The saturation field of the Hubbard model on the chain

Spin-½ electrons move on an infinite one-dimensional lattice. The bonds are j–(j+1). Each site has two bonds.

  H = −Σ_bonds t T_ij + Σ_sites U d_i,

with T_ij = Σ_σ (c†_iσ c_jσ + h.c.), n_i = n_i↑ + n_i↓ and d_i = n_i↑ n_i↓. Here t = 1 and U = 8. There is n = 1 electron per site. A field adds −ω times the total Sᶻ. What is the least ω = ω_c at which the state with all spins up is a ground state?

Bounds are rounded outwards (lower ones down, upper ones up), and Lanczos's values of Δ up; a tiny safety margin can shift even round values. Percentages come from the printed bounds.

A lower bound on ω_c. The polarized state cannot hop, and is an eigenstate of H with energy 0 per site. If one flipped spin changes H by Δ, a dilute gas of them wins for ω < −Δ. Apply S⁻_i, summed over the cells R with phase exp(ikR) at k = π. Lanczos's recursion from this state has the diagonal elements 0, 8, 8, 8, 8 and squared couplings 8, 4, 4, 4. Two vectors give Δ = 4 − √(16 + 8) ≤ −0.8989, and further ones −0.9417, −0.9441 and −0.9442.
A larger basis has every configuration, up to translation, that H reaches in a few steps from a flip within one site. With 25 of them, the lowest Δ is about 0.000 at k = 0, −0.067 at π/6, −0.246 at π/3, −0.485 at π/2, −0.718 at 2π/3, −0.884 at 5π/6 and −0.944 at π. At k = π the proved bounds are:
steps | configurations | ω_c is at least
1 | 3 | 0.8989
2 | 5 | 0.9417
3 | 7 | 0.9441
4 | 9 | 0.9442
Going on to 25 configurations adds nothing at this precision.
The flip can also fall apart. A hole at k = π changes H by at most −2.0000, and a distant down electron at k = 0 by at most 6.0000, which together prove nothing.

An upper bound. Spread the terms of one cell of H − ωSᶻ − μ Σ n_i over equivalent places in a cluster operator h. The whole is then a positive sum of symmetric copies of h, so if all spins up is lowest in each, it is an exact ground state. The table has the least ω for which this was proved, with each type of term's total shared equally and with the shares optimized.
row | sites | bonds | equal weights | optimized | excess over 0.9442 | seconds
(a) | 0 1 | 1 | 1.657 | 1.657 | 75% | 0.1
(b) | 0 1 2 | 2 | 1.497 | 1.124 | 19% | 0.1
(c) | 0 1 2 3 | 3 | 1.380 | 0.988 | 4.6% | 0.2
(d) | 0 1 2 3 4 | 4 | 1.299 | 0.957 | 1.4% | 0.6
(e) | 0 1 2 3 4 5 | 5 | 1.243 | 0.949 | 0.51% | 2
(f) | 0 1 2 3 4 5 6 | 6 | 1.201 | 0.947 | 0.30% | 6

Row (a), with sites numbered from 1 as listed, has bonds 12. At ω = 1.66 and μ = 5, take
  h = −T_12 + 8(d_1 + d_2)/2 − 5(n_1 + n_2)/2 − 1.66(Sᶻ_1 + Sᶻ_2)/2.
All spins up has −5.83. With Sᶻ lower by ½, 1, 3/2, … the lowest levels exceed that by about 0.92, 0.002, 1.75, 1.66. So ω_c ≤ 1.66. The table's 1.657 has a separate certificate, not shown, with less rounded coefficients.

Row (b) has bonds 12 23. At ω = 1.13 and μ = 3.333, take
  h = −(T_12 + T_23)/2 + 1.439(d_1 + d_3)/2 + 6.561 d_2 − 0.275(n_1 + n_3)/2 − 3.058 n_2 − 0.566(Sᶻ_1 + Sᶻ_3)/2 − 0.564 Sᶻ_2.
All spins up has −3.898. The levels exceed that by about 0.12, 0.002, 0.16, 0.23, 0.96, 1.13. So ω_c ≤ 1.13. The table's 1.124 has a separate certificate.

Row (c) has bonds 12 23 34. At ω = 0.99 and μ = 4.264, take
  h = −0.5(T_12 + T_34)/2 − 0.5 T_23 + 0.198(d_1 + d_4)/2 + 7.802(d_2 + d_3)/2 − 0.231(n_1 + n_4)/2 − 4.033(n_2 + n_3)/2 − 0.248(Sᶻ_1 + Sᶻ_4)/2 − 0.742(Sᶻ_2 + Sᶻ_3)/2.
All spins up has −4.759. The levels exceed that by about 0.006, 0.0005, 0.01, 0.06, 0.20, 0.31, 0.86, 0.99. So ω_c ≤ 0.99. The table's 0.988 has a separate certificate.

Row (d) has bonds 12 23 34 45. At ω = 0.96 and μ = 3.991, take
  h = −0.279(T_12 + T_45)/2 − 0.721(T_23 + T_34)/2 − 0.006(d_1 + d_5)/2 + 4.454(d_2 + d_4)/2 + 3.552 d_3 + 0.007(n_1 + n_5)/2 − 2.224(n_2 + n_4)/2 − 1.774 n_3 − 0.136(Sᶻ_1 + Sᶻ_5)/2 − 0.48(Sᶻ_2 + Sᶻ_4)/2 − 0.344 Sᶻ_3.
All spins up has −4.471. The levels exceed that by about 0.01, 0.0008, 0.02, 0.03, 0.09, 0.12, 0.32, 0.38, 0.90, 0.96. So ω_c ≤ 0.96. The table's 0.957 has a separate certificate.

Row (f) is best, and equal weights reach only 1.201. Result: 0.9442 ≤ ω_c ≤ 0.947. So no larger complex can lie more than 0.0028 per flip below the best of the trial states. The upper bound comes from row (f), by a separate certificate that is not shown.